The band edge of a layered potential

(a) A particle on the line has H = −d²/dx² + V (ħ²/2m = 1). V is periodic, and each period has layers of widths w = (1/2, 1/2, 1) and heights h = (0, 2, 8). Enclose the bottom E₀ of the spectrum.
(b) As in (a), with h = (0, 4, 8).

Bounds are rounded outwards (lower ones down, upper ones up), the free gap is rounded down, and the rank-one test's sum is rounded up. Percentages come from the rounded numbers as printed.

(a) The bottom belongs to a periodic function, and H ≥ V + W′ − W² for any W. The mean of V is μ = (1 + 8)/2 = 9/2, an upper bound. With W′ = μ − V, W passes the interfaces at 0, 9/4, 7/2, 0 plus a constant, so centring it gives E₀ ≥ 9/2 − (7/4)² = 23/16 > 1.437.

On one period −d²/dx² ≥ Δ(1 − |1⟩⟨1|), with Δ ≤ 4π²/(Σw)², the free gap, and |1⟩ the normalized constant. By Cauchy–Schwarz, H ≥ E if E < Δ and Σw/(h + Δ − E) ≤ Σw/Δ. Here π² > 19/2 = Δ, and E = 16/5 passes the rank-one test: 5/63 + 5/83 + 10/143 ≤ 0.20954 ≤ 4/19. So E₀ ≥ 16/5 = 3.2.

For an upper bound let g be periodic with mean zero and g″ = V − μ, so that ∫Vg = −∫g′². At depth t in each layer, the first-order correction is
  g = 1/16 + 15t/8 − 9t²/4: ∫g′² = 63/128, ∫g² = 337/5120
  g = 7/16 − 3t/8 − 5t²/4: ∫g′² = 217/384, ∫g² = 121/3072
  g = −1/16 − 13t/8 + 7t²/4: ∫g′² = 199/192, ∫g² = 397/3840
In all ∫g′² = 67/32, ∫g² = 267/1280 and ∫(V − μ)g² = −21/640. So 1 + g gives E₀ ≤ 9/2 + (−67/32 − 21/640)/(2 + 267/1280) = 19999/5654 < 3.538.

So 3.200 ≤ E₀ ≤ 3.538, a gap of 35% of the depth below V's mean (0.976). Numerically (uncertified) E₀ ≈ 3.5240. On the same scale the lower bounds 1.437 and 3.200 miss it by 214% and 33%, and the upper bounds 4.500 and 3.538 by 100% and 1.4%.

(b) The mean of V is μ = (2 + 8)/2 = 5, an upper bound. With W′ = μ − V, W passes the interfaces at 0, 5/2, 3, 0 plus a constant, so centring it gives E₀ ≥ 5 − (3/2)² = 11/4 = 2.75.

Here π² > 19/2 = Δ, and E = 11/3 passes the rank-one test: 3/35 + 3/59 + 6/83 ≤ 0.2089 ≤ 4/19. So E₀ ≥ 11/3 > 3.666.

At depth t in each layer, the first-order correction is
  g = 1/8 + 7t/4 − 5t²/2: ∫g′² = 37/96, ∫g² = 17/256
  g = 3/8 − 3t/4 − t²/2: ∫g′² = 49/96, ∫g² = 27/1280
  g = −1/8 − 5t/4 + 3t²/2: ∫g′² = 13/16, ∫g² = 77/960
In all ∫g′² = 41/24, ∫g² = 161/960 and ∫(V − μ)g² = −9/80. So 1 + g gives E₀ ≤ 5 + (−41/24 − 9/80)/(2 + 161/960) = 8657/2081 < 4.161.

So 3.666 ≤ E₀ ≤ 4.161, a gap of 58% of the depth below V's mean (0.852). Numerically (uncertified) E₀ ≈ 4.1483. On the same scale the lower bounds 2.750 and 3.666 miss it by 164% and 57%, and the upper bounds 5.000 and 4.161 by 100% and 1.5%.